The best order of 4 unequal ions in a quartic well

4 classical particles move on the x axis: 2 of kind A (charge q = 2, trap energy 0.5x⁴), 1 of kind B (charge q = 3, trap energy 0.75x⁴) and 1 of kind C (charge q = 4, trap energy x⁴). A pair at distance r adds qq′/r. Find the order in the ground state, and enclose its energy E₀.

Bounds, including the cost of other orders, are rounded outwards (lower ones down, upper ones up), and the closest rival's energy down and its slack up. Percentages come from the printed bounds.

In a fixed order each pair energy is convex in x′ − x, so it lies above its tangent at trial positions, a constant force qq′/r². The particles then decouple. With G the net force on one from the others, minimizing qx⁴/4 − Gx gives E ≥ E_trial − Σ [qx⁴/4 − Gx + ¾(G⁴/q)^(1/3)] for that whole order. Take BAAC at −1.5, −0.57, 0.31, 1.38. For each later particle, a row gives the distance, the pair energy and the force on that particle.
B₁ | 0.93, 6.4516, 6.9372 | 1.81, 3.3149, 1.8314 | 2.88, 4.1667, 1.4468
A₂ | 0.88, 4.5455, 5.1653 | 1.95, 4.1026, 2.1039
A₃ | 1.07, 7.4766, 6.9875
particle | G | qx³ | slack
B₁ | −10.2154 | −10.125 | 0.00020
A₂ | −0.332 | −0.3704 | 0.00039
A₃ | 0.0092 | 0.0596 | 0.0029
C₄ | 10.5382 | 10.5123 | 1.5×10⁻⁵
The rows' pair energies sum to 13.9332 + 8.6481 + 7.4766, and the trap adds 7.4810. The minimum for BAAC is therefore in [37.5353, 37.5389].

trial for BAAC | lower | upper | gap/E₀
equal spacing 1 from −1.6, matched to the equilibrium | 34.4 | 37.9 | 9.3%
equilibrium rounded to 0.1 | 36.96 | 37.57 | 1.6%
equilibrium rounded to 0.01 | 37.5353 | 37.5389 | 0.0096%
equilibrium rounded to 0.001 | 37.53849 | 37.53870 | 0.00056%

The closest rival, ABAC, taken at −1.66, −0.74, 0.28, 1.37, has the unbalanced forces 0.126, −0.158, 0.052, 0.015, so it can't go below its energy less its slack, 37.680 − 0.006 = 37.674. Certifying all 6 orders (up to reflection) at their equilibria, in interval arithmetic, took 0.01 s.
rank | order | spacings | E, at least
1 | BAAC | 0.93, 0.88, 1.07 | 37.53868
2 | ABAC | 0.91, 1.02, 1.09 | 37.679
3 | AABC | 0.79, 1.00, 1.23 | 37.909
4 | ACAB | 1.02, 1.16, 0.96 | 37.994
5 | ABCA | 0.93, 1.32, 1.03 | 38.199
6 | AACB | 0.81, 1.13, 1.20 | 38.285
The first equilibrium's energy is at most 37.53869. So 37.53868 ≤ E₀ ≤ 37.53869, and the ground state is BAAC. Any inequivalent order costs at least 0.14 more, about 0.37% of E₀.